Ground-state bootstrap of coupled anharmonic modes

On the whole of ℝ³, with ħ = 1, H = ½(p_x² + p_y² + p_z²) + V and
  V = −2x² + 0.5x⁴ + 0.5y² + 0.25y⁴ + 0.5z⁴ − 0.5x²y² − 0.1xz².
Bound the ground energy E₀ on both sides.

Bounds, including derived ones, are rounded outwards (lower ones down, upper ones up). Widths, growth factors and percentages come from the printed numbers.

The ground state is invariant under z → −z and y → −y. The partial derivatives of V are
  V_x = 2x³ − xy² − 0.1z² − 4x
  V_y = −x²y + y³ + y
  V_z = 2z³ − 0.2xz
Stationarity, ⟨[H, O]⟩ = 0, gives
  O = xp_x: ⟨p_x²⟩ = 2⟨x⁴⟩ − ⟨x²y²⟩ − 0.1⟨xz²⟩ − 4⟨x²⟩
  O = yp_y: ⟨p_y²⟩ = −⟨x²y²⟩ + ⟨y⁴⟩ + ⟨y²⟩
  O = zp_z: ⟨p_z²⟩ = 2⟨z⁴⟩ − 0.2⟨xz²⟩
  O = p_x: 2⟨x³⟩ − ⟨xy²⟩ − 0.1⟨z²⟩ − 4⟨x⟩ = 0
So E₀ = ⟨ε⟩, with ε = 1.5x⁴ − 1.5x²y² + 0.75y⁴ + 1.5z⁴ − 0.25xz² − 4x² + y².

Every state has ⟨O†O⟩ ≥ 0, and the ground state also has ⟨O†[H, O]⟩ ≥ 0, as O cannot lower its energy. For O = ∂_x + W, with a polynomial W, these are ⟨P⟩ ≥ 0 and ⟨N⟩ ≥ 0, where
  P = xV_x + W² − W_x, N = ½V_xx − 2WV_x + 0.5|∇W|², and likewise in the other variables.

From below:
  O = ∂_x + 0.2 + 0.2x + 0.1x² − 0.6z²: P₁ = 2.01x⁴ − x²y² − 0.12x²z² + 0.36z⁴ + 0.04x³ − 0.34xz² − 3.92x² − 0.24z² − 0.12x − 0.16
  O = ∂_y + 0.2y: P₂ = −x²y² + y⁴ + 1.04y² − 0.2
  O = ∂_z + z: P₃ = 2z⁴ − 0.2xz² + z² − 1
  ε − 0.5P₁ − 0.5P₂ − 0.5P₃ = 0.495x⁴ − 0.5x²y² + 0.06x²z² + 0.25y⁴ + 0.32z⁴ − 0.02x³ + 0.02xz² − 2.04x² + 0.48y² − 0.38z² + 0.06x + 0.68
This equals −2.1 + vᵀGv, where the positive pivots of G's Gaussian elimination show that it is a sum of squares:
  v = (z², y², x², x, 1), G = [0.32, 0, 0.03, 0.01, −0.19; 0, 0.25, −0.25, 0, 0.24; 0.03, −0.25, 0.495, −0.01, −1.022; 0.01, 0, −0.01, 0.004, 0.03; −0.19, 0.24, −1.022, 0.03, 2.78], pivots ≈ 0.32, 0.25, 0.24, 0.0032, 0.025
Hence E₀ ≥ −2.1.

From above:
  O = ∂_x + 1.4x: N₄ = −5.6x⁴ + 2.8x²y² + 0.28xz² + 14.2x² − 0.5y² − 1.02
  O = ∂_y + 2y: N₅ = 4x²y² − 4y⁴ − 0.5x² − 2.5y² + 2.5
  O = ∂_z + 2.1z: N₆ = −8.4z⁴ + 0.84xz² + 3z² − 0.1x + 2.205
  −ε − 0.28N₄ − 0.23N₅ − 0.24N₆ = 0.068x⁴ − 0.204x²y² + 0.17y⁴ + 0.516z⁴ − 0.03xz² + 0.139x² − 0.285y² − 0.72z² + 0.024x − 0.8186
This equals −1.3 + vᵀGv:
  v = (z², y², x², x, 1), G = [0.516, 0, 0, −0.015, −0.36; 0, 0.17, −0.102, 0, −0.1425; 0, −0.102, 0.068, 0, 0.068; −0.015, 0, 0, 0.003, 0.012; −0.36, −0.1425, 0.068, 0.012, 0.4814], pivots ≈ 0.52, 0.17, 0.0068, 0.0026, 0.065
Hence E₀ ≤ 1.3.

Give weight 1 to x, y and z and weight 2 to each momentum. Both conditions, for all O up to a total weight, and stationarity, for products of two such O, form a semidefinite program in the moments. Its least and greatest ⟨H⟩ bound E₀, and its duals are checked exactly. The width between the bounds is relative to the zero-point energy, E₀ − min V ≈ 2.39.

constraints | free moments | lower | upper | width | seconds
⟨V⟩ with position moments only | 13 | −2.5151 | none | — | 0.02
weight 2, without ⟨O†[H, O]⟩ ≥ 0 | 12 | −2.03 | none | — | 0.03
weight 2 (13 operators) | 17 | −2.03 | 1.20 | 1.4 | 0.05
weight 3 (32 operators) | 45 | −0.29 | 0.67 | 0.40 | 0.1
weight 4 (71 operators) | 85 | −0.135 | 0.18 | 0.13 | 1
weight 5 (140 operators) | 165 | −0.12139 | −0.006 | 0.048 | 12

Trial states give E₀ ≤ −0.061 (Hartree product) and E₀ ≤ −0.12074 (24 oscillator states a variable).

With constraints left out at weight 4, each bound's distance from the opposite end of the best interval, [−0.12139, −0.12074], grows by the factor in brackets:

restriction | lower | upper
no product of two momenta | −0.174 (×3.7) | 0.21 (×1.1)
no O above weight 2 mixes variables | −0.203 (×5.8) | 0.33 (×1.5)
no O above weight 2 mixes three variables | −0.135 (×1.0) | 0.18 (×1.0)
no O of weight 4 acts on x | −0.28 (×11) | 0.63 (×2.5)
no O of weight 4 acts on y | −0.179 (×4.1) | 0.30 (×1.4)

The same constraints bound other means. The further columns are uncertified.

mean of | certified at weight 4 | a loose optimum at weight 2, without ⟨O†[H, O]⟩ ≥ 0 | Hartree product state
x | [−1.4, 1.4] | 0.0040 | 0.80
x² | [1.32, 2.08] | 3.08 | 1.81
y² | [0.57, 0.86] | 2.14 | 0.61
z² | [0.344, 0.382] | 0.50 | 0.37
x²y² | [1.0, 2.2] | 6.58 | 1.11
y²z² | [0.20, 0.33] | 1.07 | 0.23
x²z² | [0.47, 0.79] | 1.54 | 0.68
x⁴ | [3.4, 5.9] | 9.49 | 4.70
p_x² | [0.49, 1.29] | 0.081 | 1.01

The covariance of x² and y² is in [−0.8, 1.5], which leaves its sign open. A Gaussian with variances 0.19, 0.57 and 0.36, centred at (1.3, 0, 0), gives E₀ ≤ 0.051, above the best upper bound by 7.2% of the zero-point energy. The harmonic approximation min V + ½Σω, with min V ≈ −2.515 and ω ≈ 0.83, 1.30, 3.79, gives 0.445, which is provably too high.